Sums of squares for a spin-½ chain with YXY, YZY, XX and X terms

Each site n ∈ ℤ has a spin ½, with Pauli matrices Xₙ, Yₙ, Zₙ, and

H = Σₙ [YₙXₙ₊₁Yₙ₊₂ + YₙZₙ₊₁Yₙ₊₂ − 0.5 XₙXₙ₊₁ + 0.25 Xₙ].

Bound the ground-state energy per site, e, by writing H as a constant plus squares.

Bounds are rounded outwards (lower ones down, upper ones up), but values after ≈ are rounded to the nearest. Gaps come from the printed numbers.

Term by term, e ≥ −2.75. Anticommuting terms do better: (Y₁X₂Y₃ + Y₁Z₂Y₃ − 0.5X₃X₄)² = 2.25, which leaves 0.25X₁, so e ≥ −0.25 − 1.5 = −1.75.

A square A†A has a nonnegative mean, and a Pauli string's lies in [−1, 1]. Write ≃ for equality once summed over translates.
A = 12 + 3X₃ − 4X₃X₄ + 8Y₁X₂Y₃ + 8Y₁Z₂Y₃ has A†A = 297 + 72X₃ − 24X₄ − 96X₃X₄ + 192Y₁X₂Y₃ + 192Y₁Z₂Y₃ ≃ 297 + 48X₁ − 96X₁X₂ + 192Y₁X₂Y₃ + 192Y₁Z₂Y₃.
The summand of H is then ≃ (1/192) A†A − 99/64, so e ≥ −99/64 ≈ −1.5469.

Matrix-product states of bond dimension χ give e ≤ −0.985 (χ = 2), −1.427 (χ = 4) and −1.460 (χ = 8 to 32). The best product state found has −0.905, which puts the correlation energy at about 0.555. Gaps to −1.460 below are fractions of that.

A semidefinite program finds the best squares built from all strings, of limited length, in a window of sites, with leftover terms of H bounded by their size:

most factors | most sites spanned | window | strings | e ≥ | gap | time
1 | 1 | 4 | 13 | −2.75 | 232% | 0.01 s
1 | 1 | 12 | 37 | −2.75 | 232% | 0.02 s
2 | 2 | 4 | 40 | −1.522 | 11% | 0.02 s
2 | 2 | 10 | 112 | −1.502 | 7.6% | 0.3 s
2 | 3 | 6 | 100 | −1.486 | 4.7% | 0.2 s
3 | 3 | 4 | 112 | −1.509 | 8.8% | 0.1 s
3 | 3 | 6 | 208 | −1.473 | 2.3% | 2 s
2 | 3 | 10 | 184 | −1.480 | 3.6% | 2 s

So −1.473 ≤ e ≤ −1.460. The lower bound comes from the row (3, 3, 6), by a separate certificate that is not printed. The row (2, 3, 6) falls from −1.486 to −1.491 when the squares may not use Yₙ anywhere, −1.488 without YₙZₙ₊₁, −1.488 without ZₙYₙ₊₁, −1.488 without YₙYₙ₊₁, −1.488 without XₙXₙ₊₁, −1.488 without YₙXₙ₊₁, −1.488 without XₙYₙ₊₁ and −1.488 without ZₙYₙ₊₂. Other strings, which it uses no more than these, were not tested.

uncertified mean | best row's optimum | trial state
YₙXₙ₊₁Yₙ₊₂ | −0.648 | −0.670
YₙZₙ₊₁Yₙ₊₂ | −0.678 | −0.688
XₙXₙ₊₁ | 0.210 | 0.146
Xₙ | −0.168 | −0.120